Free energy of a sixteen-vertex model on the square lattice

Each edge of the infinite square lattice is empty (0) or carries a bond (1). A vertex has Boltzmann weight 1 with one bond or two bonds in line; 2 with four bonds; and is otherwise forbidden. Bound κ = lim Z^(1/N), where Z sums these weights on a rectangle of N vertices, with the outgoing edges free. The free energy per vertex is −kT ln κ.

Bounds are rounded outwards (lower ones down, upper ones up), and the gaps between them come from the printed numbers.

Let λₙ and μₙ be the growth factors of Z per row on an open strip and on a cylinder, with rows of n vertices. Building Z column by column instead uses a matrix S that is symmetric, because the weights are mirror symmetric. Rayleigh's principle for S, with half of a strip as trial vector, gives κ^(n−m) ≥ λₙ/λₘ for even m < n, and tr Sⁿ gives κⁿ ≤ μₙ for even n (Calkin–Wilf).

Each growth factor is the top eigenvalue of a transfer matrix T, in which a row stands for the n edges that lead to the next. Rows equivalent under spatial symmetry form one class. Entry (i, j) sums the weights of all rows of class j that can follow one of class i. Rows that are forbidden, or that nothing can follow, are left out.

With no vertices a row is one free edge, so λ₀ = 2.
Strip of 1, on 0, 1: T = [3 1; 1 3], so λ₁ = 4.
Strip of 2, on 00, 01, 11: T = [5 2 1; 1 6 1; 1 2 5], so λ₂ = 8.
Cylinder of 2, joined both ways round, on 00, 01, 11: T = [3 0 1; 0 3 1; 1 2 5], so μ₂ = 6.
Strip of 3, on 000, 001, 010, 011, 101, 111: T = [8 4 1 2 0 1; 2 8 1 2 2 1; 1 2 9 2 1 1; 1 2 1 10 1 1; 0 4 1 2 8 1; 1 2 1 2 1 9], so λ₃ = 16.
Cylinder of 3, on 000, 001, 011, 111: T = [4 3 0 1; 1 5 1 1; 0 1 6 1; 1 3 3 9] has the characteristic factor x² − 16x + 56, so μ₃ = 8 + 2√2 ≈ 10.828.
Strip of 4, on 0000, 0001, 0010, 0011, 0101, 0110, 0111, 1001, 1011, 1111: T = [13 6 4 4 0 1 2 1 0 1; 3 14 2 2 2 1 2 3 2 1; 2 2 15 3 5 1 2 0 1 1; 2 2 3 15 1 1 2 0 5 1; 0 2 5 1 15 1 2 2 3 1; 1 2 2 2 2 17 2 1 2 1; 1 2 2 2 2 1 18 1 2 1; 1 6 0 0 4 1 2 13 4 1; 0 2 1 5 3 1 2 2 15 1; 1 2 2 2 2 1 2 1 2 17], so λ₄ = 32.
Cylinder of 4, on 0000, 0001, 0011, 0101, 0111, 1111: T = [7 4 4 0 0 1; 1 9 2 2 1 1; 1 2 10 0 2 1; 0 4 0 9 2 1; 0 1 2 1 11 1; 1 4 4 2 4 17], so μ₄ = 20.
Cylinder of 6, on 000000, 000001, 000011, 000101, 000111, 001001, 001011, 001111, 010101, 010111, 011011, 011111, 111111: T = [18 18 12 0 6 3 0 6 0 0 0 0 1; 3 24 6 9 5 3 6 4 0 2 0 1 1; 2 6 26 2 4 1 12 4 0 0 4 2 1; 0 9 2 22 3 4 10 2 4 5 0 2 1; 1 5 4 3 28 2 4 4 0 9 0 3 1; 1 6 2 8 4 21 8 2 4 4 1 2 1; 0 3 6 5 2 2 30 2 2 3 5 3 1; 1 4 4 2 4 1 4 36 0 2 1 4 1; 0 0 0 12 0 6 12 0 21 9 0 3 1; 0 2 0 5 9 2 6 2 3 29 1 4 1; 0 0 8 0 0 1 20 2 0 2 26 4 1; 0 1 2 2 3 1 6 4 1 4 2 37 1; 1 6 6 6 6 3 12 6 2 6 3 6 65], so μ₆ = 72.

Each eigenvalue lies between a Rayleigh quotient and the largest ratio (Tv)ᵢ/vᵢ of a positive vector (Collatz–Wielandt), and what follows uses those enclosures unrounded, or the exact values. The table skips some odd n, takes the best m, and gives the least gap so far in ln κ over the estimated entropy, Δ ≈ 0.27 per vertex.
n | m | κ ≥ | κ ≤ | gap/Δ | time
1 | 0 | 2.0000 | – | – | <0.01 s
2 | 0 | 2.00000 | 2.44949 | 75% | <0.01 s
3 | 2 | 2.0000 | – | 75% | <0.01 s
4 | 2 | 2.0000 | 2.1148 | 21% | <0.01 s
5 | 4 | 1.9999 | – | 21% | <0.01 s
6 | 4 | 1.9999 | 2.0397 | 7.3% | <0.01 s
8 | 6 | 1.9999 | 2.0153 | 2.8% | <0.01 s
10 | 8 | 1.9999 | 2.0062 | 1.1% | 0.02 s
12 | 10 | 1.9999 | 2.0026 | 0.48% | 0.05 s
14 | 12 | 1.9999 | 2.0012 | 0.22% | 0.2 s
16 | 14 | 1.99999 | 2.00049 | 0.091% | 0.8 s

Altogether 2.00000 ≤ κ ≤ 2.00049, so 0.69314 ≤ ln κ ≤ 0.69340.